A Delsarte–Yudin test of the axes through an eigenspace embedding of the point graph of a generalized quadrangle of order (3, 3) as a ground state of 1/r⁴ on ℝP²³

N = 40 undirected axes in ℝ²⁴ act as classical particles. Two at an angle θ have the distance r = sin θ. The energy E sums 1/r⁴ over all 780 pairs, and E₀ is its minimum. The candidate is the axes through the vertices of the point graph of a generalized quadrangle of order (3, 3), which is distance-regular with intersection array {12, 9; 1, 4}, projected on the eigenspace 2 of its adjacency matrix and normalized.

Bounds are rounded outwards (lower ones down, upper ones up). Unlike other decimals, differences from a bound (also as percentages) use its printed value.

A vertex has 12, 27 others at graph distances 1, 2. The eigenvalue equation for the inner products t_i at distance i reads 12t₁ = 2, 1 + 2t₁ + 9t₂ = 2t₁, so they are 1/6, −1/9. Their squares sum to 5/3 over all vertices, which confirms the dimension 40/(5/3) = 24. For axes these inner products are squared.

With t = cos²θ, a pair has f(t) = 1/(1 − t)². The zonal polynomials of ℝP²³ are P₁ = (24t − 1)/23, P₂ = (728t² − 156t + 3)/575, P₃ = (1792t³ − 840t² + 84t − 1)/1035, … Decimals are calculated from unrounded values, and then rounded.
t | partners n | f | P₁ | P₂ | P₃
1/81 | 27 | 6561/6400 | −19/621 | 311/150903 | −8.4657×10⁻⁵
1/36 | 12 | 1296/1225 | −1/69 | −5/3726 | 211/301806
So E/N = ½ Σ n f = 2532303/125440. The candidate's structure factors S_k = 1 + Σ n P_k are S₁ = 0, S₂ = 5810/5589, S₃ = 1.0061, so it's a 1-design. Any configuration's S_k are sums of squares, and for h = Σ c_k P_k,
2E/N = 40c₀ − h(1) + Σ n (f − h) + Σ_(k≥1) c_k S_k.
A bound needs h ≤ f and c₁, c₂, … ≥ 0.

Interpolating f at its own 1/81, 1/81, 1/36, 1/36 gives Newton coefficients 6561/6400, 531441/256000, 3.2198275, 4.4273838, and h = 1.1015031 + 2.7576199 P₁ + 3.998827 P₂ + 2.5571106 P₃. It proves E₀/N ≥ 16.822, and misses the candidate by (c₂S₂ + c₃S₃)/2 ≈ 3.4.

With S₁ = 0 the 39 partners have the mean t = 2/117, so Jensen's inequality suggests a tangent nearby. At t = 1/59, f = 3481/3364 and f′ = 205379/97556, so the tangent is h = 1.0868164 + 2.0175237 P₁. The slack f − h = (3481/97556)(t − 1/59)²(88 − 59t)/(1 − t)² is nonnegative on [0, 1). Hence E₀/N ≥ (40c₀ − h(1))/2 ≈ (40 × 1.0868164 − 10443/3364)/2, and
20.18415 ≤ E₀/N ≤ 20.18737.

These bounds differ by 0.00322, which is 0.24% of the 1.32 saved over random positions. Of the slack, 28.5% comes from t = 1/81 and 71.5% from t = 1/36. The candidate is not a ground state: numerical descent reaches a verified E/N ≤ 20.18628, which is below the candidate's E/N by 0.00108, or 34% of the gap. So 20.18415 ≤ E₀/N ≤ 20.18628.